Spin conditions in density-matrix bounds: CF⁻, (10e, 7o)

The bond length is set to 1.43 Å. H is the Coulomb Hamiltonian of 10 electrons in the 7 natural orbitals of a CASSCF/cc-pVTZ solution, averaged equally over ³A₂ and ¹A₂, with 3 inner orbitals (3 a₁) kept full. This finite model is defined by its integrals in double precision, and its lower bounds say nothing about the continuum.

Orbitals (C2v labels; main atomic weights):
1 (a₁): C 2sσ
2 (b₁), 3 (b₂): F 2pπ
4 (a₁): σ; F 2p 71%, C 2p 25%
5 (b₁), 6 (b₂): C 2pπ
7 (a₁): σ*; C 2p 58%, F 2p 17%, non-valence 10%

The determinant Φ with occupations |2222110⟩ and unpaired spins up lies at −137.1971 hartree. E is H's lowest triplet eigenvalue, in millihartree (mEh) from there, and −E will be called the correlation energy. How much does each way of imposing the spin tighten the lower bound, and can the bounds order the triplet and the singlet of this H?

Energy bounds are rounded outwards (lower ones down, upper ones up). The gaps and percentages that follow come from the printed numbers.

⟨H⟩ is linear in the one- and two-electron density matrices (the moments), so its minimum under conditions that every state obeys is a lower bound, here certified in interval arithmetic. The minimizing moments are called the optimum. With annihilators a, occupations n = a†a and their total N, ⟨B†B⟩ ≥ 0 for any linear combination B of monomials aa (D), a†a† (Q) or a†a (G). For aaa (T1) or a†aa (T2), the three-electron terms cancel in ⟨B†B + BB†⟩ ≥ 0. T2′ is ⟨B†B + CC†⟩ ≥ 0, where C is of type a†aa and B adds single annihilators to it.

Full CI (56 ³A₂ functions) gives a state Ψ with the leading weights |2222110⟩ 0.980, |2220112⟩ 0.010, |2121211⟩ 0.0030, |2211121⟩ 0.0030, |1222111⟩ 0.0013, |0222112⟩ 0.00060 and occupations 1.997, 1.996, 1.996, 1.973, 1.004, 1.004, 0.030. Ψ proves E ≤ −37.380 and is numerically exact, so a lower bound's gap to that is its own slack. The lowest singlet (¹A₂, led by |2222110⟩ 0.980, |2220112⟩ 0.0099) is at most 9.000 and the lowest quintet (⁵A₂, led by |2221111⟩ 0.549, |1222111⟩ 0.427) is at most 557.8.

With only ⟨X(N − 10)⟩ = 0, for X = 1 or a†a, every spin is admitted. ⟨X(S_z − 1)⟩ = 0 admits every S ≥ 1. ⟨S²⟩ = 2 on spin-averaged moments admits mixtures, such as 2/3 singlet and 1/3 quintet (2/3×0 + 1/3×6 = 2). Those trial states give 2/3×9.000 + 1/3×557.8 ≈ 191.9, which is above E, so this mixture does no harm. One can also fix ⟨S²⟩ together with any S_z of the triplet. In the top component, S_z = 1, which is Ψ's and has 6 ↑ and 4 ↓ electrons, ⟨S₋S₊⟩ = 2 − 1×2 = 0, so ⟨XS₊⟩ = 0 as well.

Lower bounds on E, with gaps over the correlation energy (– was not run):
imposed | moments | DQG | DQG+T1 | DQG+T1+T2′ | seconds | ⟨S²⟩ at DQG
no spin | 209 | −40.70 (8.9%) | −39.361 (5.3%) | −37.502 (0.33%) | 0.3/0.5/2.0 | 1.97
S², averaged | 209 | −40.32 (7.9%) | −39.178 (4.8%) | −37.502 (0.33%) | 0.2/0.4/1.8 | 2.00
S_z = 1 alone | 503 | −37.844 (1.2%) | −37.670 (0.78%) | – | 0.7/1.4 | 2.00
S², S_z = 0 | 503 | −39.88 (6.7%) | −38.848 (3.9%) | – | 0.7/1.4 | 2.00
S², S_z = 1, S₊ | 503 | −37.812 (1.2%) | −37.661 (0.75%) | −37.385 (0.013%) | 0.8/1.4/8.1 | 2.00

The top component closes 85% of the averaged DQG gap.

Even in the top component, the DQG optimum violates T1, for example on orbitals 1 [C 2sσ], 2 [F 2pπ], 4 [σ] and 7 [σ*]. Take B₁ = a₄↓a₁↓a₁↑, B₂ = a₄↓a₂↓a₂↑ and B₃ = a₇↓a₇↑a₄↓ (braces are anticommutators).
rounded mean of | Ψ | DQG
{B₁†, B₁} = n₁↑n₁↓n₄↓ + (1−n₁↑)(1−n₁↓)(1−n₄↓) = 1 − n₁↑ − n₁↓ − n₄↓ + n₁↑n₁↓ + n₁↑n₄↓ + n₁↓n₄↓ | 0.98474 | 0.98473
{B₂†, B₂} = n₂↑n₂↓n₄↓ + (1−n₂↑)(1−n₂↓)(1−n₄↓) | 0.98432 | 0.98371
{B₃†, B₃} = n₄↓n₇↑n₇↓ + (1−n₄↓)(1−n₇↑)(1−n₇↓) | 0.00087 | 0.00066
{B₁†, B₂} = [n₄↓ + (1−n₄↓)]a†₁↑a†₁↓a₂↓a₂↑ = a†₁↑a†₁↓a₂↓a₂↑ | 0.00026 | 0.00029
{B₁†, B₃} = [n₄↓ + (1−n₄↓)]a†₁↑a†₁↓a₇↓a₇↑ = a†₁↑a†₁↓a₇↓a₇↑ | −0.02431 | −0.02621
{B₂†, B₃} = [n₄↓ + (1−n₄↓)]a†₂↑a†₂↓a₇↓a₇↑ = a†₂↑a†₂↓a₇↓a₇↑ | −0.01058 | −0.01086
For B = 2B₁ + B₂ + 62B₃, the last column gives ⟨B†B + BB†⟩ = 4×0.98473 + 0.98371 + 3844×0.00066 + 4×0.00029 − 248×0.02621 − 124×0.01086 = −0.38589, against 0.92780 in Ψ. Alone, this 3×3 block gives E ≥ −37.803, closing 2.1% of the gap.

There too, the DQG optimum violates T2, for example on orbitals 1 [C 2sσ], 4 [σ] and 7 [σ*]. Take B₁ = a†₇↑a₄↓a₁↓, B₂ = a†₇↑a₇↓a₁↓ and B₃ = a†₇↑a₇↓a₄↓.
rounded mean of | Ψ | DQG
{B₁†, B₁} = n₁↓n₄↓(1−n₇↑) + (1−n₁↓)(1−n₄↓)n₇↑ = n₇↑ + n₁↓n₄↓ − n₁↓n₇↑ − n₄↓n₇↑ | 0.98081 | 0.98077
{B₂†, B₂} = n₁↓(1−n₇↑)n₇↓ + (1−n₁↓)n₇↑(1−n₇↓) | 0.00319 | 0.00283
{B₃†, B₃} = n₄↓(1−n₇↑)n₇↓ + (1−n₄↓)n₇↑(1−n₇↓) | 0.00074 | 0.00045
{B₁†, B₂} = [n₁↓(1−n₇↑) − (1−n₁↓)n₇↑]a†₄↓a₇↓ = (n₁↓ − n₇↑)a†₄↓a₇↓ | 0.00512 | 0.00653
{B₁†, B₃} = −[n₄↓(1−n₇↑) − (1−n₄↓)n₇↑]a†₁↓a₇↓ = −(n₄↓ − n₇↑)a†₁↓a₇↓ | 0.01930 | 0.01892
{B₂†, B₃} = [(1−n₇↑)n₇↓ − n₇↑(1−n₇↓)]a†₁↓a₄↓ = −(n₇↑ − n₇↓)a†₁↓a₄↓ | −0.00082 | −0.00083
For B = B₁ − 10B₂ − 32B₃, the last column gives ⟨B†B + BB†⟩ = 0.98077 + 100×0.00283 + 1024×0.00045 − 20×0.00653 − 64×0.01892 − 640×0.00083 = −0.14811, against 0.19517 in Ψ. Alone, this 3×3 block gives E ≥ −37.795, closing 3.9% of the gap.

With averaged moments, the DQG optimum violates T1, for example on orbitals 4 [σ], 5 [C 2pπ] and 7 [σ*]. Take B₁ = a₇↑a₅↑a₄↓ and B₂ = a₇↑a₅↓a₄↑.
rounded mean of | averaged Ψ | DQG
{B₁†, B₁} = n₄↓n₅↑n₇↑ + (1−n₄↓)(1−n₅↑)(1−n₇↑) = 1 − n₄↓ − n₅↑ − n₇↑ + n₄↓n₅↑ + n₄↓n₇↑ + n₅↑n₇↑ | 0.0039 | 0.0023
{B₂†, B₂} = n₄↑n₅↓n₇↑ + (1−n₄↑)(1−n₅↓)(1−n₇↑) | 0.0012 | 0.0005
{B₁†, B₂} = [n₇↑ + (1−n₇↑)]a†₄↓a†₅↑a₅↓a₄↑ = a†₄↓a†₅↑a₅↓a₄↑ | −0.0002 | 0.0021
In the last column the cross term's size exceeds the Cauchy–Schwarz limit √(0.0023×0.0005) = 0.0011. For B = B₁ − B₂, ⟨B†B + BB†⟩ = 0.0023 + 0.0005 − 2×0.0021 = −0.0014, against 0.0055 in the averaged Ψ.

The singlet is bounded with averaged moments and ⟨S²⟩ = 0. With the top component's bounds and the two trial energies, that encloses its height above the triplet.
conditions | singlet ≥ | at least | at most
DQG | 7.452 | 7.452 − (−37.380) = 44.832 | 9.000 − (−37.812) = 46.812
DQG+T1 | 7.964 | 7.964 − (−37.380) = 45.344 | 9.000 − (−37.661) = 46.661
DQG+T1+T2′ | 8.939 | 8.939 − (−37.380) = 46.319 | 9.000 − (−37.385) = 46.385
DQG proves that the triplet is the lower of the two in these orbitals, and the last rung pins the splitting to a width of 0.066, or 0.14% of the trial energies' difference.